Sturmian bounds for H₇⁶⁺ as a piece of the triangular lattice

Nuclei 1–7, each of charge 1, are fixed in the xy plane at (0,0), (0,2), (1,1), (3,1), (5,1), (6,0) and (6,2), with x in units of 1.25 and y in units of 1.25√3. An electron in ℝ³, at distances r₁, …, r₇ from them, has H = −½Δ − 1/r₁ − … − 1/r₇ in atomic units. We enclose its ground energy E.

Bounds are rounded outwards (lower ones down, upper ones up), and the ratios Mv/v up for E's lower bound and down for its upper one. Gaps and percentages of −E come from the printed bounds.

The point group D₂h makes the sites within {1,2,6,7} and {3,5} equivalent. The table gives the distances Rᵢⱼ, the potential of the other charges Zⱼ, and ⟨H⟩ (rounded up) in each nucleus's own 1s orbital. Distances, overlaps and matrices are shown rounded, but used unrounded.
site | to 1 | to 2 | to 3 | to 4 | to 5 | to 6 | to 7 | Σ Zⱼ/Rᵢⱼ | 1s energy
1 | 0 | 4.33 | 2.5 | 4.33 | 6.61 | 7.5 | 8.66 | 1.26 | −1.75
3 | 2.5 | 2.5 | 0 | 2.5 | 5 | 6.61 | 6.61 | 1.70 | −2.17
4 | 4.33 | 4.33 | 2.5 | 0 | 2.5 | 4.33 | 4.33 | 1.72 | −2.20
Site 4 gives E ≤ −2.20, and merging all 7 units of charge gives E ≥ −24.5.

In the inner product of −½Δ + k²/2, k/rᵢ = Σₙ Pᵢₙ/n, where Pᵢₙ projects on the n² Sturmians of shell n about site i (hydrogen orbitals, all with exponent k). So H ≥ −k²/2 exactly when K = Σ ZᵢPᵢₙ/n is at most k (Birman–Schwinger). Past shell N, replacing 1/n by 1/(N+1) raises K and gives a lower bound on E, while replacing it by 0 gives an upper bound. As Σₙ Pᵢₙ = 1, either leaves a finite matrix.

For N = 1, K ≤ 3.5 + ½Σ ZᵢPᵢ₁, and that sum's nonzero eigenvalues are those of Mᵢⱼ = S(Rᵢⱼ)Zⱼ, with the overlap S(R) = (1+kR)e^(−kR). For a positive v, the top one lies between the least and greatest (Mv)ᵢ/vᵢ (Collatz–Wielandt). At k = 4.1, S(2.5) = 0.00040 and the rest are under 0.0005. With v = 1 the greatest ratio is 1.002. So K ≤ 3.5 + 1.002/2 ≤ 4.1, and E ≥ −8.405.
For the upper bound, K ≥ Σ ZᵢPᵢ₁. At k = 1.32, S(2.5) = 0.159, S(4.33) = 0.022, S(5) = 0.010, S(6.61) = 0.0016, S(7.5) = 0.00055 and the rest are under 0.0005. Here are M, with its columns summed over equivalent sites, and a v:
M | 1,2,6,7 | 3,5 | 4 | v | Mv/v
1 | 1.023 | 0.160 | 0.022 | 1 | 1.387
3 | 0.320 | 1.010 | 0.159 | 2 | 1.329
4 | 0.088 | 0.317 | 1 | 2 | 1.361
So K reaches 1.329 ≥ 1.32, and E ≤ −0.8712.

More shells, with k tuned, give these bounds in interval arithmetic. Only functions invariant under D₂h are needed, as the ground state is positive.
N | functions | tail 7/(N+1) | lower | upper | gap/(−E) | time
1 | 3 | 7/2 | −8.01 | −0.89 | 308% | 40 ms
2 | 9 | 7/3 | −4.53 | −1.18 | 145% | 30 ms
3 | 22 | 7/4 | −3.23 | −1.50 | 75% | 40 ms
4 | 41 | 7/5 | −2.72 | −1.76 | 42% | 40 ms
6 | 110 | 1 | −2.42 | −2.10 | 14% | 60 ms
8 | 230 | 7/9 | −2.345 | −2.253 | 4.0% | 0.1 s
12 | 679 | 7/13 | −2.323 | −2.302 | 0.91% | 0.9 s
16 | 1500 | 7/17 | −2.3183 | −2.3099 | 0.36% | 5.5 s
17 | 1779 | 7/18 | −2.3178 | −2.3107 | 0.31% | 9.2 s
From N = 8 to 17 the gap falls like N^−3.4. The upper bound passes site 4's −2.20 by N = 8. An uncertified Ritz calculation in 301 Gaussians gives −2.3152.

A cut only misprices the weight beyond it. Here, uncertified, are the N = 17 trial state's weights ⟨Pᵢₙ⟩ in percent, the Gaussians' ⟨1/rᵢ⟩ = −∂E/∂Zᵢ, and the same derivative of the N = 2 lower bound.
site | n=1 | 2 | 3 | 4 | 5 | 6 | 7 | n>7 | ⟨1/rᵢ⟩ | at N=2
1 | 0.7 | 2.5 | 8.0 | 15.6 | 18.0 | 15.8 | 14.2 | 25.2 | 0.255 | 1.11
3 | 17.0 | 15.3 | 15.4 | 17.8 | 13.9 | 7.8 | 5.2 | 7.6 | 0.526 | 1.49
4 | 34.6 | 24.7 | 18.2 | 13.4 | 6.4 | 0.6 | 0.8 | 1.3 | 0.762 | 1.49
So ⟨−½Δ⟩ ≈ −2.315 + 4×0.255 + 2×0.526 + 0.762 ≈ 0.52. Cutting only some sites from 12 shells to 2 drops the lower bound from −2.323 to −3.607 for {1,2,6,7} (56% of −E), −2.566 for {3,5} (11%) and −2.379 for {4} (2.4%).

Changing the charge of {3,5}, at N = 12:
charge | E
0.25 | [−1.644, −1.629]
0.5 | [−1.853, −1.839]
0.75 | [−2.076, −2.061]
1 | [−2.323, −2.302]
1.25 | [−2.621, −2.577]
1.5 | [−3.001, −2.904]
E is concave in it, with slope −2⟨1/r₃⟩. So the chords from 1 to 0.75 and 1.25 prove 0.45 ≤ ⟨1/r₃⟩ ≤ 0.638.